Exactly solvable pieces for the spin-1/2 Heisenberg model on the pendant-spin Shastry–Sutherland lattice, J = (1, 1, 1)

Spins 1/2 sit on the infinite Shastry–Sutherland lattice with one extra site hanging from every site. Its 2D cell has eight sites (A1 to A4, B1 to B4), and A2(−1,0) is A2 shifted by (−1,0) cells. Each cell's 14 bonds form three symmetry classes:
class 1, J₁ = 1: A1–A2, A1–A2(−1,0), A1–A4, A1–A4(0,1), A2–A3, A2–A3(0,1), A3–A4, A3–A4(1,0) (making a connected net)
class 2, J₂ = 1: A1–A3(−1,1), A2–A4 (making dimers)
class 3, J₃ = 1: A1–B4, A2–B3, A3–B1, A4–B2 (to the pendant sites, making dimers)
H = Σ J Sᵢ·Sⱼ counts each bond once, with ħ = 1. Bound the ground-state energy per site, e.

Decimal bounds are rounded outwards (lower ones down, upper ones up). Gaps and percentages come from the printed numbers.

Let cₖ be the mean of ⟨S·S⟩ over class k. The classes have 1, 1/4 and 1/2 bonds per site, so e = c₁ + (1/4)c₂ + (1/2)c₃. An operator inequality on a small piece, averaged over its symmetry copies, constrains c₁, c₂ and c₃ in any state. Minimizing e under such constraints gives a lower bound. A piece's sites are numbered as listed, and a sum of spins shares its letter with its quantum number.

Single bonds allow −3/4 ≤ c₁, c₂, c₃ ≤ 1/4, so e ≥ −21/16, with the optimum c = (−3/4, −3/4, −3/4).

Stars.
(a) On the three-arm star {A1, A2, B4, A3(−1,1)}, K = S₂+S₃+S₄ and T = S₁+K give S₁·K = (1/2)T(T+1) − (1/2)K(K+1) − 3/8, with minimum −5/4 at (K, T) = (3/2, 1) (next −3/4 at (1/2, 0), then 1/4 at (1/2, 1)). Its bonds 1–2 (class 1), 1–4 (class 2) and 1–3 (class 3) give c₁ + c₂ + c₃ ≥ −5/4, which the last optimum's −9/4 violates.
(b) On the four-arm star {A1, A2, A4, B4, A2(−1,0)}, K = S₂+S₃+S₄+S₅ and T = S₁+K give S₁·K = (1/2)T(T+1) − (1/2)K(K+1) − 3/8, with minimum −3/2 at (K, T) = (2, 3/2) (next −1 at (1, 1/2), then 0 at (0, 1/2)). Its bonds 1–2, 1–3, 1–5 (class 1) and 1–4 (class 3) give 3c₁ + c₃ ≥ −3/2, which the last optimum's −3 violates.
By (a) and (b), e = (1/4)(c₁ + c₂ + c₃) + (1/4)(3c₁ + c₃) ≥ −5/16 − 3/8 = −11/16, now at c = (−1/4, −1/4, −3/4).

Simplices.
(c) On the triangle {A1, A2, A4}, T = S₁+S₂+S₃ gives S₁·S₂ + S₁·S₃ + S₂·S₃ = (1/2)T(T+1) − 9/8, with minimum −3/4 at T = 1/2 (next 3/4 at 3/2). Its bonds 1–2, 1–3 (class 1) and 2–3 (class 2) give 2c₁ + c₂ ≥ −3/4, which the last optimum's −3/4 just meets.
They gain nothing, as c = (−1/4, −1/4, −3/4) still satisfies the one inequality kept for these pieces.

Complete multipartite pieces.
(d) On the square {A1, A3, A2, A4} (opposite corners first), K = S₁+S₂, L = S₃+S₄ and T = K+L give K·L = (1/2)T(T+1) − (1/2)L(L+1) − (1/2)K(K+1), with minimum −2 at (K, L, T) = (1, 1, 0) (next −1 at (1, 1, 1)). Its four bonds of class 1 give 4c₁ ≥ −2, which the last optimum's −1 satisfies.
They gain nothing, as c = (−1/4, −1/4, −3/4) still satisfies the one inequality kept for these pieces.

Pieces with weighted inner bonds.
(e) On the tailed triangle {A1, B4, A2, A4}, K = S₃+S₄, L = S₂+K and T = S₁+L give 2S₁·L + S₃·S₄ = T(T+1) − L(L+1) + (1/2)K(K+1) − 3/2, with minimum −9/4 at (K, L, T) = (0, 1/2, 0) and (1, 3/2, 1) (next −5/4 at (1, 1/2, 0)). Its bonds 1–3, 1–4 (class 1), 3–4 (class 2) and 1–2 (class 3), counted with their weights, give 4c₁ + c₂ + 2c₃ ≥ −9/4, which the last optimum's −11/4 violates.
By (e), e = (1/4)(4c₁ + c₂ + 2c₃) ≥ −9/16, now at c = (−7/44, −7/44, −8/11).

Trial states give upper bounds.
Put A2, A4, B1 and B4 down and A1, A3, B2 and B3 up in every cell. Then 8 of 8, 0 of 2 and 4 of 4 bonds are antiparallel, so c = (−1/4, 1/4, −1/4) and e ≤ −5/16 = −0.3125.
On each antiparallel bond, with i up and j down, now apply exp(−2iθ SˣᵢSʸⱼ), and write s = sin θ, u = cos θ. These gates commute, and a partner of spin S shortens a site's mean spin by u^(2S). Summing 2S over a site's partners gives m = 5 (A1, A2, A3, A4) and 1 (B1, B2, B3, B4). With g = uᵐ⁻¹, a gated bond's ⟨S·S⟩ is multiplied by gᵢgⱼ + s(gᵢ + gⱼ), and any other's by u^(2S) for each partner that its ends don't share:
  c₁ = −(1/4)u⁸ − (1/2)su⁴
  c₂ = (1/4)u⁶
  c₃ = −(1/4)u⁴ − (1/4)s − (1/4)su⁴
At s = 0.28, c ≈ (−0.2993, 0.1957, −0.3418) and e ≤ −0.4212.
Or isolate the bonds {A1, B4}, {A2, B3}, {A3, B1} and {A4, B2}, repeated in every cell. Rotation-averaged ground states make all other bonds vanish. So e ≤ (−4 × 3/4)/8 = −3/8 = −0.375.

Each row keeps the pieces above it, except in the last column. Gaps run from the exact fractions above to the −0.4212 of the gated state, relative to its magnitude.
pieces added | inequalities kept for these pieces (the strongest for each left side) | e ≥ | gap | e ≥ from these and single bonds
single bonds | 6 | −1.3125 | 212% | −1.3125
stars | 13 | −0.6875 | 63% | −0.6875
simplices | 1 | −0.6875 | 63% | −0.8125
complete multipartite pieces | 1 | −0.6875 | 63% | −1.0625
pieces with weighted inner bonds | 53 | −0.5625 | 34% | −0.5625
The last column also rests on:
  for simplices, e = (1/4)(−c₂) + (1/2)c₃ + (1/2)(2c₁ + c₂) ≥ −1/16 − 3/8 − 3/8 = −13/16
  for complete multipartite pieces, e = (1/4)c₂ + (1/2)c₃ + (1/4)(4c₁) ≥ −3/16 − 3/8 − 1/2 = −17/16
Of the inequalities kept in all rows together, 63 aren't printed above, as no bound in the table needs them.

So −0.5625 ≤ e ≤ −0.4212. With e ≤ −0.4212, the inequalities above force −0.500 ≤ c₁ ≤ 0.106; c₃ ≤ 0.033.

Varying J₂ alone also uses:
  3c₁ + 2c₂ + 2c₃ ≥ −9/4, from weights 2 (1–2, 1–3, 1–4) and 1 (3–4) on the tailed triangle {A1, B4, A2(−1,0), A3(−1,1)}
  28c₁ + 9c₂ + 6c₃ ≥ −41/4, from weights 6 (1–2, 1–3, 1–4, 1–5, 1–6, 1–7), 3 (3–4) and 2 (5–6, 5–7) on the 7-site piece {A1, B4, A2, A4, A3(−1,1), A2(−1,0), A4(0,1)}
The bound is then a broken line:
J₂ | optimal c | e ≥
0 to 1 | (−1/4, 1/4, −3/4) | −5/8 + (1/16)J₂
1 to 2 | (−7/44, −7/44, −8/11) | −23/44 − (7/176)J₂